Making a bootstrap see the offset charge of a loop of four Josephson junctions

Superconducting islands 1, 2 and 3 and the ground, 0, are joined by the junctions 1–0, 1–3, 2–0 and 2–3 (area 0.5). A junction of the default area, 1, has capacitance C and Josephson energy 0.5, in units of e²/2C. H = 4(n − g)ᵀc⁻¹(n − g) + V, where c is the capacitance matrix in units of C, nⱼ = −i ∂/∂φⱼ counts Cooper pairs, with no cut-off, the offset charges are g = (0.4, 0, 0.75), and
  V = −0.5 cos φ₁ − 0.5 cos φ₂ − 0.5 cos(φ₁ − φ₃) − 0.25 cos(φ₂ − φ₃).
Bound the ground energy E₀.

Bounds, including those on the charging energy, ε and the shift, are rounded outwards (lower ones down, upper ones up). Gaps and percentages come from the printed numbers.

Here c = [2, 0, −1; 0, 1.5, −0.5; −1, −0.5, 1.5], so the charging energy at g = 0 is 3.2n₁² + 1.6n₁n₂ + 4.8n₁n₃ + 3.2n₂² + 3.2n₂n₃ + 4.8n₃². With the offsets it is 3.2n₁² + 1.6n₁n₂ + 4.8n₁n₃ + 3.2n₂² + 3.2n₂n₃ + 4.8n₃² − 6.16n₁ − 3.04n₂ − 9.12n₃ + 4.652. With uⱼ = exp(iφⱼ), n − g has the same commutators as n, so squares alone can't prove more than the ground energy at g = 0. But charges are integers, which makes each of these products P nonnegative:
  n₁(n₁ − 1), n₂(n₂ − 1), n₃(n₃ − 1), (n₁ + n₂)(n₁ + n₂ − 1), (n₁ + n₃ − 1)(n₁ + n₃ − 2), (n₂ + n₃)(n₂ + n₃ − 1), (n₁ − n₃)(n₁ − n₃ + 1), (n₁ − n₂)(n₁ − n₂ − 1), (n₂ − n₃)(n₂ − n₃ + 1), (n₁ + n₂ + n₃ − 1)(n₁ + n₂ + n₃ − 2)

Subtracting
  1.2n₁(n₁ − 1) + 0.3n₃(n₃ − 1)
leaves the charging energy 2n₁² + 1.6n₁n₂ + 4.8n₁n₃ + 3.2n₂² + 3.2n₂n₃ + 4.5n₃² − 4.96n₁ − 3.04n₂ − 8.82n₃ + 4.652, which is at least 0.3068 for all real n. Its offset can only raise the energy, so E₀ ≥ 0.3068 + min ε, where ε is the local energy of any exp F under 2n₁² + 1.6n₁n₂ + 4.8n₁n₃ + 3.2n₂² + 3.2n₂n₃ + 4.5n₃² + V. Take
  F = 0.17 cos φ₁ + 0.15 cos φ₂ + 0.2 cos(φ₁ − φ₃) + 0.06 cos(φ₂ − φ₃)
  ∂₁F = −0.17 sin φ₁ − 0.2 sin(φ₁ − φ₃)
  ∂₂F = −0.15 sin φ₂ − 0.06 sin(φ₂ − φ₃)
  ∂₃F = 0.2 sin(φ₁ − φ₃) + 0.06 sin(φ₂ − φ₃)
  ε = −0.107 − 0.16 cos φ₁ − 0.02 cos φ₂ − 0.0008 cos φ₃ + 0.0289 cos 2φ₁ + 0.0204 cos(φ₁ + φ₂) − 0.16 cos(φ₁ − φ₃) − 0.036 cos(φ₁ − φ₂) + 0.036 cos 2φ₂ + 0.02 cos(φ₂ − φ₃) − 0.0136 cos(2φ₁ − φ₃) − 0.04032 cos(φ₁ + φ₂ − φ₃) + 0.01632 cos(φ₁ − φ₂ + φ₃) + 0.024 cos(φ₁ − φ₂ − φ₃) + 0.0144 cos(2φ₂ − φ₃) + 0.034 cos(2φ₁ − 2φ₃) + 0.0156 cos(φ₁ + φ₂ − 2φ₃) + 0.0081 cos(2φ₂ − 2φ₃)
A sum of squares proves ε ≥ −0.44, so E₀ ≥ −0.1332. On the charge states (−1, 0, 1), (0, −1, 1), (0, 0, 1), (0, 1, 1), (1, 0, 0), (1, 0, 1),
  H = [4.892, 0, −0.25, 0, 0, 0; 0, 3.372, −0.25, 0, 0, 0; −0.25, −0.25, 0.332, −0.25, −0.25, −0.25; 0, 0, −0.25, 3.692, 0, 0; 0, 0, −0.25, 0, 1.692, 0; 0, 0, −0.25, 0, 0, 2.172],
and the vector (0.05, 0.08, 1, 0.07, 0.17, 0.13) gives E₀ ≤ 0.208.

Level L imposes ⟨O†O⟩ ≥ 0 on products of up to L of V's exponentials, or up to L − 1 and one charge, and ⟨O†PO⟩ ≥ 0 on products of up to L − 1. The duals are checked exactly. The gap is the distance to the best upper bound, relative to the shift E₀(g) − E₀(0) ≈ 0.305.

L | free moments | lower bound without P | with P | gap | seconds
1 | 38 | −0.27 | −0.03 | 0.69 | 0.05
2 | 340 | −0.1253 | 0.1779 | 0.0085 | 8

A trial state with all |nⱼ| ≤ 9 gives E₀ ≤ 0.1805. At g = 0, the last bound without P and a similar trial state put E₀(0) in [−0.1253, −0.1242], so the shift lies in [0.3021, 0.3058]. At level 2 the heaviest term with P is about 1.1 O†PO, with P = n₃(n₃ − 1) and O ≈ 1 − 0.1u₁ − 0.1u₂⁻¹ + 0.1u₁⁻¹ − 0.1u₁⁻¹u₃, rounded to tenths and without any smaller terms.

kept at level 2 (selected cases) | lower bound | part of the full gain
no P | −0.1253 | 0%
only ⟨P⟩ ≥ 0 | 0.1284 | 83.7%
only single islands' P | 0.1758 | 99.3%
only P = n₁(n₁ − 1) | 0.1642 | 95.5%
only P = n₂(n₂ − 1) | −0.1253 | 0%
only P = n₃(n₃ − 1) | 0.0319 | 51.8%
only P = (n₁ + n₂)(n₁ + n₂ − 1) | 0.0349 | 52.8%
only P = (n₁ + n₃ − 1)(n₁ + n₃ − 2) | −0.0684 | 18.8%
only P = (n₂ + n₃)(n₂ + n₃ − 1) | −0.0096 | 38.2%
only P = (n₁ + n₂ + n₃ − 1)(n₁ + n₂ + n₃ − 2) | −0.0836 | 13.8%
everything | 0.1779 | 100%

The last optimum without P has ⟨n⟩ = g, and its least ⟨P⟩ is ⟨n₁(n₁ − 1)⟩ = −0.22, which no integer charge allows.

As the first offset varies, with the products P shifted to follow it:

g₁ | E₀, from level 2 and a trial state
0 | [0.1567, 0.1591]
0.2 | [0.0494, 0.0513]
0.6 | [0.5044, 0.5092]
0.8 | [0.4732, 0.4775]